Raising a lower bound with batches of operators: two N–H σ bonds of chloramine with its N–H4 bond stretched to 1.35 Å

Chloramine (ClH₂N, SMILES NCl), with its N–H4 bond stretched from 1.02 to 1.35 Å. Bond lengths in Å: N–H3 1.02. We keep 4 electrons in 4 delocalized RHF/6-31G* orbitals, named by their main parts, and freeze the other 22. Filled in the mean field: 1 = σ(N–H3) + σ(N–H4), 2 = σ(N–H3) − σ(N–H4). Empty: 3 = σ*(N–H4), 4 = σ*(N–H3).

Let a_p and b_p remove an up and a down electron from orbital p, and E_pq = a_p†a_q + b_p†b_q. Then H = Σ h_pq E_pq + ½ Σ (pq|rs) (E_pq E_rs − δ_qr E_ps) is defined by these rounded integrals, with h_pq = h_qp and (pq|rs) = (qp|rs) = (rs|pq). Any others are set to zero. That can drop small repulsion integrals, apart from their mean field, which we add to h. With that and the rounding, this H is only a model of the active space. Energies are in millihartree.
h11 = −2640, h22 = −2106, h33 = −1586, h44 = −1455, h12 = −25, h13 = −206, h14 = −210, h23 = 240, h24 = −106, h34 = −13
(11|11) = 728, (11|22) = 527, (11|33) = 486, (11|44) = 632, (22|22) = 554, (22|33) = 541, (22|44) = 468, (33|33) = 594, (33|44) = 410, (44|44) = 653
(12|12) = 96, (13|13) = 60, (14|14) = 121, (23|23) = 141, (24|24) = 62, (34|34) = 26
(11|12) = 61, (11|13) = 87, (11|14) = 72, (11|23) = −108, (11|24) = 20, (11|34) = 33, (22|12) = −36, (22|13) = 41, (22|14) = 67, (22|23) = −39, (22|24) = 45, (22|34) = −25, (33|12) = −74, (33|13) = 39, (33|14) = 83, (33|23) = 13, (33|24) = 36, (33|34) = −30, (44|12) = 97, (44|13) = 46, (44|14) = 10, (44|23) = −115, (44|24) = 10, (44|34) = 27
(12|13) = −16, (12|14) = −20, (12|23) = −37, (12|24) = −4, (12|34) = 16, (13|14) = 43, (13|23) = −61, (13|24) = 19, (13|34) = 14, (14|23) = −25, (14|24) = 68, (14|34) = −15, (23|24) = −39, (23|34) = −10, (24|34) = −25

E₀ is the lowest energy of this finite-basis H for 4 electrons with total spin 0. ⟨H⟩ is linear in the moments γ_pq = ⟨E_pq⟩ and Γ(pq|rs) = ⟨E_pq E_rs⟩ − δ_qr γ_ps, the spin-free one- and two-electron reduced density matrices (RDMs). As H is real, we can take the state to be real, with γ_pq = γ_qp and Γ(pq|rs) = Γ(rs|pq) = Γ(qp|sr). Minimizing ⟨H⟩ over all values of the moments that meet a chosen set of necessary conditions is a semidefinite program, and gives a lower bound (the variational 2-RDM method, or bootstrap).

Our operators are the excitations E_pq, the triplet excitations M_pq = √6 b_p†a_q, the singlet pairs S_pq = b_q a_p + b_p a_q, the triplet pairs T_pq = √6 a_q a_p, the hole pairs S† and T†, and c_p = √2 a_p and c†. The square roots only clear fractions. Averaging a state over all directions of its spin leaves γ and Γ unchanged, so we always do so, for trial states too. Then γ and Γ determine the averages of our operators' products, through ⟨a_p†a_q⟩ = γ_pq/2, ⟨a_p†b_r†b_s a_q⟩ = [2Γ(pq|rs) + Γ(ps|rq)]/6 and ⟨a_p†a_r†a_s a_q⟩ = [Γ(pq|rs) − Γ(ps|rq)]/6, and the same with a and b exchanged.

The N-representability conditions that we impose are:
- Sum rules, two for the number of electrons and one for the total spin: Σ γ_pp = 4, Σ_r Γ(pq|rr) = 3γ_pq and Σ_r Γ(pr|rq) = 0.
- The square O†O has ⟨O†O⟩ ≥ 0 for every real combination O of the operators in a chosen basis, so that their moment matrix ⟨A†B⟩ is positive semidefinite. It has a block for each type of operator, and the constant 1 counts as type E. Complete blocks give the P (S, T), Q (S†, T†) and G (E, M) conditions.

For a cubic operator O, the three-body terms cancel in the anticommutator {O†, O} = O†O + OO†, which we take as its square. So ⟨{O†, O}⟩ ≥ 0 is one more condition on the same moments (Erdahl). Cubic operators in the basis get blocks of their own, with entries ⟨{A†, B}⟩. The blocks Ec and Ma hold the products E_pq c_r (spin 1/2) and M_pq a_r (spin 3/2), and if complete they give the T2 condition. Sc and Ta hold S_pq c_r (spin 1/2) and T_pq a_r (spin 3/2), and give T1. Not all are independent, as S_pq c_r + S_qr c_p + S_rp c_q = 0.

This H is small enough to diagonalize, so we do that first. To make a trial state, we take the main kets of the exact lowest state, and optimize and round their amplitudes. This trial state, which we don't normalize, gives an upper bound. In its kets, pq creates the singlet pair a_p†b_q† + a_q†b_p†, and pp creates a_p†b_p†.
ψ = 1000|11 22⟩ − 137|11 33⟩ − 57|22 44⟩ − 48|12 33⟩ + 39|12 44⟩ − 37|11 44⟩ − 32|22 33⟩ + 29|11 34⟩ − 23|22 34⟩ + 15|14 23⟩ + 15|33 44⟩ + 7|12 34⟩ + 6|11 23⟩ − 4|13 22⟩ − 3|14 22⟩ − 2|24 33⟩
Its energy is U ≈ −6341.699, and its correlation energy, counted from its first ket, is 48. The orbitals hold 1.98, 1.95, 0.05 and 0.02 electrons. By the gap we mean U minus the lower bound, and by a gain or loss a rise or fall of the lower bound. We also use E₀ to judge our progress and decide when to stop.

We start with every linear and quadratic operator in the basis. The bound is then −6342.784.

For a large molecule, one solve for each operator is too slow, so here we add batches of up to 3. A candidate is an operator or small group that would give its block a negative eigenvalue at the minimizer, and its square is that of the lowest eigenvector. In each round we shortlist up to 80 candidates, by cheap estimates that use ψ. Choices are made before rounding, and ties or very near ties are broken arbitrarily. Gains, losses and computed bounds follow from the rounded gaps, so a very small gain or loss shows as zero. Moments, matrix entries, weights and other diagnostics are each rounded from unrounded values, so they can disagree in the last digits, or show as zero when small. Numbers are computed in floating point unless they are called proved. Proved bounds are rounded outwards, and the windows between them come from the printed numbers, as do percentages. By the minimizer we mean the optimal moments, taken near their analytic centre if they aren't unique.

If a square averages to −v at the minimizer, forcing it up to zero should raise the bound by about kv²/2, where k is its stiffness. A new operator often gains more than that, since it allows other squares too. One extra solve gives the stiffness of every square: 1/k = gᵀ(∇²Φ)⁻¹g, where g is the gradient of that average with respect to the independent moments, and Φ = −μ Σ log det is the interior-point solver's barrier, summed over the blocks and scalar inequalities, at the central path's point with μ = gap/200.

Candidates can overlap, if they push the minimizer the same way. With C_ij = g_iᵀ(∇²Φ)⁻¹g_j, the overlap of two is C_ij/√(C_ii C_jj), and a batch's joint estimate is the maximum of w·v − wᵀCw/2 over weights w ≥ 0. We fill batches in several ways: by violation per operator, by estimate per operator, by whatever adds most to the joint estimate per operator, and by estimate within each of the two most promising blocks, if that gives a full batch that is new. To offset the factors √6, we divide the violations in blocks Ma and Ta by 1.5 before comparing them. We then solve again for each batch and keep the best. The gains of single candidates and pairs are shown only for comparison, and the pairs are mostly those with the lowest and highest overlaps.

The dual solution is a certificate: it writes ⟨H⟩ as the bound plus nonnegative terms, such as weighted squares. A term's slack is its value in ψ, so the slacks add up to the gap and show where the bound, or ψ, falls short. In a tight certificate, an operator's square can therefore have a large weight only if the operator nearly annihilates ψ. A certificate's split into squares isn't unique, so squares that we quote in different places can come from different splits.

Round 1. The gap is 1.085.
Slack in each block or other part of the certificate, leaving out any that rounds to zero: E 0.63, M 0.32, S 0.07, S† 0.03, T 0.02, T† 0.02.
The candidates in any of the batches:
add | lowest eigenvector of the enlarged matrix | eigenvalue −v | eigenvector's square in ψ | k | kv²/2 | gain
M32a4, M41a4, M42a3 | 0.9 M41a4 + 0.5 M42a3 + 0.1 M32a4 | −0.0035 | 0.00046 | 73000 | 0.45 | 0.347
S11c3, S22c3, S24c1 | 0.8 S24c1 − 0.6 S22c3 + 0.1 S11c3 | −0.0055 | 0.00094 | 22000 | 0.33 | 0.286
S24c3, S44c1 | 0.9 S24c3 − 0.3 S44c1 | −0.0039 | 0.00016 | 27000 | 0.21 | 0.155
Some pairs of them:
one | other | overlap | gain from both
M32a4, M41a4, M42a3 | S11c3, S22c3, S24c1 | 0.33 | 0.385
M32a4, M41a4, M42a3 | S24c3, S44c1 | 0.38 | 0.347
S11c3, S22c3, S24c1 | S24c3, S44c1 | 0.59 | 0.291
The batches:
filled by | candidates | sum of estimates | joint estimate | gain
most violated | S24c3, S44c1 | 0.21 | 0.20 | 0.155
highest estimates | M32a4, M41a4, M42a3 | 0.45 | 0.43 | 0.347
best joint estimate | M32a4, M41a4, M42a3 | 0.45 | 0.43 | 0.347
block Sc only | S11c3, S22c3, S24c1 | 0.33 | 0.34 | 0.286
We keep M32a4, M41a4 and M42a3. The new certificate has M32a4 in the square of M41a4 + 0.53 M42a3 + 0.12 M32a4, with weight 127, and its cross terms with M32a4 supply −32 of the coefficient −50 of Γ(14|32) in ⟨H⟩.

Round 2. The gap is 0.738.
Slack by part: E 0.43, M 0.10, S 0.08, S† 0.05, T 0.02, T† 0.02, Ma 0.04.
Terms with most slack, taking at most one from each block: the square of E23 + 0.62 E33 + 0.49 E22 − 0.99 + … with weight 215 has 0.17; the square of M14 − M33 + 0.47 M24 + 0.46 M23 + … with weight 11 has 0.07; the square of S11† + 0.82 S22† + 0.63 S14† + 0.55 S13† + … with weight 16 has 0.05.
The candidates in any of the batches:
add | eigenvector | −v | in ψ | k | kv²/2 | gain
M11a2 | 0.9 M11a2 − 0.3 M42a3 − 0.3 M41a4 − 0.1 M32a4 | −0.0021 | 0.00020 | 29000 | 0.064 | 0.061
M23a4 | 0.9 M41a4 + 0.4 M42a3 + 0.2 M32a4 − 0.03 M23a4 | −0.00070 | 0.00062 | 160000 | 0.039 | 0.068
M32a3 | M32a3 − 0.2 M32a4 − 0.09 M41a4 + 0.07 M42a3 | −0.0029 | 0.00071 | 17000 | 0.071 | 0.056
M41a2 | 0.9 M41a4 + 0.5 M42a3 + 0.1 M32a4 − 0.007 M41a2 | −0.00032 | 0.00040 | 200000 | 0.010 | 0.023
S13c4, S22c4, S33c2 | S13c4 − 0.3 S33c2 + 0.06 S22c4 | −0.0034 | 0.00026 | 25000 | 0.14 | 0.117
S13c4, S33c2 | S13c4 − 0.3 S33c2 | −0.0029 | 0.00014 | 23000 | 0.10 | 0.080
Some pairs of them:
one | other | overlap | gain from both
M11a2 | M23a4 | 0.01 | 0.127
M11a2 | M41a2 | −0.31 | 0.094
M11a2 | S13c4, S33c2 | 0.40 | 0.112
M32a3 | S13c4, S33c2 | 0.38 | 0.109
The batches:
filled by | candidates | sum of estimates | joint estimate | gain
most violated | M32a3; S13c4, S33c2 | 0.171 | 0.12 | 0.109
highest estimates | M32a3; M11a2; M23a4 | 0.174 | 0.18 | 0.170
best joint estimate | M32a3; M11a2; M41a2 | 0.145 | 0.22 | 0.145
block Sc only | S13c4, S22c4, S33c2 | 0.14 | 0.15 | 0.117
We keep M11a2, M23a4 and M32a3.

Round 3. The gap is 0.568.
The candidates in any of the batches:
add | eigenvector | −v | in ψ | k | kv²/2 | gain
M21a2 | 0.9 M21a2 − 0.3 M42a3 + 0.2 M11a2 − 0.2 M41a4 + … | −0.0029 | 0.00017 | 13000 | 0.055 | 0.067
M31a3 | 0.8 M31a3 + 0.5 M41a4 − 0.4 M11a2 − 0.2 M32a4 + … | −0.0016 | 0.00017 | 36000 | 0.046 | 0.067
M31a4 | 0.7 M31a4 + 0.6 M11a2 + 0.4 M32a4 − 0.07 M42a3 + … | −0.0024 | 0.00029 | 18000 | 0.052 | 0.043
M33a4 | 0.7 M33a4 − 0.6 M41a4 − 0.4 M42a3 + 0.3 M11a2 + … | −0.0024 | 0.0014 | 12000 | 0.035 | 0.051
M41a2 | 0.9 M41a4 + 0.4 M42a3 + 0.1 M32a4 − 0.011 M41a2 + … | −0.00068 | 0.00058 | 73000 | 0.017 | 0.035
S12c3, S24c3, S44c1 | 0.9 S24c3 − 0.3 S44c1 − 0.2 S12c3 | −0.0027 | 0.00091 | 17000 | 0.062 | 0.059
Some pairs of them:
one | other | overlap | gain from both
M21a2 | M31a3 | 0.86 | 0.067
M21a2 | S12c3, S24c3, S44c1 | 0.68 | 0.087
M31a4 | M41a2 | −0.20 | 0.085
The batches:
filled by | candidates | sum of estimates | joint estimate | gain
most violated | M21a2; M31a4; M33a4 | 0.142 | 0.10 | 0.202
highest estimates | M31a4; M21a2; M31a3 | 0.153 | 0.092 | 0.171
best joint estimate | M31a4; M31a3; M41a2 | 0.115 | 0.12 | 0.179
block Sc only | S12c3, S24c3, S44c1 | 0.062 | 0.062 | 0.059
We keep M21a2, M31a4 and M33a4. Since M31a4 takes an electron from the nearly empty σ*(N–H3), and its adjoint puts an electron into the nearly full σ(N–H3) + σ(N–H4), both nearly annihilate ψ, and its square averages to only 0.036 there. The new certificate has M31a4 in the square of M31a4 + 0.78 M32a4 + 0.6 M21a2 + 0.42 M41a4 + …, with weight 53, and its cross terms with M31a4 supply −84 of the coefficient −122 of Γ(13|32) in ⟨H⟩.

Round 4. The gap is 0.366.
The candidates in any of the batches:
add | eigenvector | −v | in ψ | k | kv²/2 | gain
M13a4 | 0.7 M31a4 + 0.6 M32a4 + 0.3 M11a2 + 0.013 M13a4 + … | −0.00048 | 0.000048 | 290000 | 0.033 | 0.046
M21a3 | 0.5 M31a4 − 0.5 M33a4 + 0.5 M32a3 − 0.1 M21a3 + … | −0.0010 | 0.00036 | 36000 | 0.018 | 0.028
M22a3 | 0.6 M32a3 − 0.6 M33a4 + 0.4 M31a4 − 0.3 M22a3 + … | −0.0012 | 0.00021 | 45000 | 0.032 | 0.048
M41a3 | 0.7 M31a4 + 0.5 M32a4 + 0.3 M41a4 + 0.2 M41a3 + … | −0.00050 | 0.000055 | 330000 | 0.041 | 0.053
M43a4 | 0.7 M32a3 − 0.5 M43a4 − 0.3 M41a4 + 0.3 M21a2 + … | −0.0011 | 0.00055 | 25000 | 0.015 | 0.033
S13c4, S22c4, S33c2 | S13c4 − 0.3 S33c2 + 0.05 S22c4 | −0.00034 | 0.00021 | 150000 | 0.009 | 0.011
Some pairs of them:
one | other | overlap | gain from both
M13a4 | M22a3 | −0.06 | 0.111
M21a3 | M22a3 | 0.90 | 0.069
M21a3 | S13c4, S22c4, S33c2 | 0.89 | 0.028
M22a3 | M41a3 | −0.10 | 0.119
The batches:
filled by | candidates | sum of estimates | joint estimate | gain
most violated | M22a3; M43a4; M21a3 | 0.065 | 0.041 | 0.101
highest estimates | M41a3; M13a4; M22a3 | 0.106 | 0.081 | 0.128
best joint estimate | M41a3; M22a3; M43a4 | 0.088 | 0.088 | 0.148
block Sc only | S13c4, S22c4, S33c2 | 0.009 | 0.009 | 0.011
We keep M22a3, M41a3 and M43a4. The new certificate has M41a3 in the square of M31a4 + 0.91 M32a4 − 0.63 M32a3 − 0.47 M42a3 + 0.26 M41a3 + …, with weight 70, and its cross terms with M41a3 supply 34 of the coefficient 194 of Γ(12|44) in ⟨H⟩.

Round 5. The gap is 0.218.
Terms with most slack: the square of E14 + 0.52 E13 + 0.51 E24 − 0.35 E23 + … with weight 275 has 0.09; the square of S44 − 0.24 S34 + 0.08 S12 − 0.06 S14 + … with weight 129 has 0.021.
The candidates in any of the batches:
add | eigenvector | −v | in ψ | k | kv²/2 | gain
M13a4 | 0.6 M42a3 + 0.4 M33a4 − 0.4 M41a3 + 0.03 M13a4 + … | −0.00042 | 0.00018 | 51000 | 0.004 | 0.015
M21a3, M31a2 | 0.5 M32a3 − 0.5 M22a3 + 0.4 M11a2 + 0.4 M21a3 + … | −0.0012 | 0.00004 | 64000 | 0.046 | 0.079
M21a4 | 0.6 M43a4 + 0.4 M31a4 + 0.4 M32a4 + 0.3 M21a4 + … | −0.00060 | 0.00010 | 89000 | 0.016 | 0.018
Some pairs of them:
one | other | overlap | gain from both
M13a4 | M21a3, M31a2 | −0.17 | 0.093
M13a4 | M21a4 | 0.16 | 0.043
M21a3, M31a2 | M21a4 | 0.37 | 0.083
The batches:
filled by | candidates | sum of estimates | joint estimate | gain
most violated | M21a3, M31a2; M21a4 | 0.062 | 0.052 | 0.083
highest estimates | M21a3, M31a2; M21a4 | 0.062 | 0.052 | 0.083
best joint estimate | M21a3, M31a2; M13a4 | 0.050 | 0.061 | 0.093
We keep M13a4, M21a3 and M31a2.

Round 6. The gap is 0.125.
The candidates in any of the batches:
add | eigenvector | −v | in ψ | k | kv²/2 | gain
M12a3 | 0.5 M43a4 + 0.4 M21a2 + 0.4 M42a3 − 0.3 M12a3 + … | −0.00017 | 0.000014 | 160000 | 0.002 | 0.008
M12a4 | 0.6 M21a2 − 0.5 M42a3 + 0.4 M43a4 − 0.07 M12a4 + … | −0.00015 | 0.000070 | 210000 | 0.002 | 0.008
M12a4, M22a4, M41a2 | 0.6 M22a4 + 0.5 M21a2 − 0.5 M41a4 + 0.3 M43a4 + … | −0.00063 | 0.000022 | 64000 | 0.013 | 0.031
M21a4 | 0.5 M11a2 + 0.5 M42a3 − 0.4 M21a4 − 0.4 M43a4 + … | −0.00030 | 0.000052 | 39000 | 0.002 | 0.009
Some pairs of them:
one | other | overlap | gain from both
M12a3 | M12a4 | 0.49 | 0.018
M12a3 | M21a4 | −0.19 | 0.021
M12a4 | M21a4 | 0.31 | 0.017
The batches:
filled by | candidates | sum of estimates | joint estimate | gain
most violated | M21a4; M12a3; M12a4 | 0.006 | 0.005 | 0.025
highest estimates | M12a4, M22a4, M41a2 | 0.013 | 0.013 | 0.031
best joint estimate | M12a4, M22a4, M41a2 | 0.013 | 0.013 | 0.031
We keep M12a4, M22a4 and M41a2.

With 18 operators added, the bound is −6341.793 and the gap is 0.094. We stop here, because we find too few candidates to choose between batches.

To judge what completing one block would gain, we can add up kv²/2 over the negative eigenvectors that it would have at the last minimizer:
block | lowest eigenvalue | Σ kv²/2 | gain
Ec | −0.0010 | 0.043 | 0.074
Ma | −0.00016 | 0.005 | 0.009
Sc | −0.00021 | 0.005 | 0.009
Ta | 0 | 0 | 0.000
Completing every cubic block would leave a gap of 0.020.

The sum-of-squares certificate for the conditions that we chose, rounded to rational numbers and verified in exact arithmetic, proves E₀ ≥ −6341.793. These are some of its main squares:
weight | operator | slack
108 | S33 − 0.45 S34 + 0.15 S22 − 0.1 S12 + … | 0.007
190 | M32a3 − 0.44 M11a2 + 0.42 M31a4 − 0.24 M41a4 + … | 0.001
156 | M43a4 − 0.65 M33a4 − 0.55 M22a3 + 0.2 M21a2 + … | 0.002
99 | M41a4 − 0.56 M42a3 + 0.46 M41a3 − 0.32 M11a2 + … | 0.004
45 | M11a2 + 0.87 M42a3 − 0.58 M21a2 − 0.5 M33a4 + … | 0.002
19 | M21a2 − 0.96 M31a4 − 0.45 M32a4 + 0.23 M42a3 + … | 0.001
To see why S33 and S22 go together, note that S33|11 33⟩ = S22|11 22⟩. These kets have amplitudes −137 and 1000 in ψ, so they cancel in S33 + 0.14 S22. Its square averages to 0.022 in ψ, against 0.10 for S33 alone.
Since M42a3 takes an electron from the nearly empty σ*(N–H4), and its adjoint takes an electron from the nearly empty σ*(N–H3), both nearly annihilate ψ, and its square averages to only 0.036 there.

With the trial state, we have proved −6341.793 ≤ E₀ ≤ −6341.698, a window of 0.095, or 0.20% of ψ's correlation energy. Our earlier diagonalization gave E₀ ≈ −6341.719, so the lower bound is off by 0.074 and the upper by 0.021.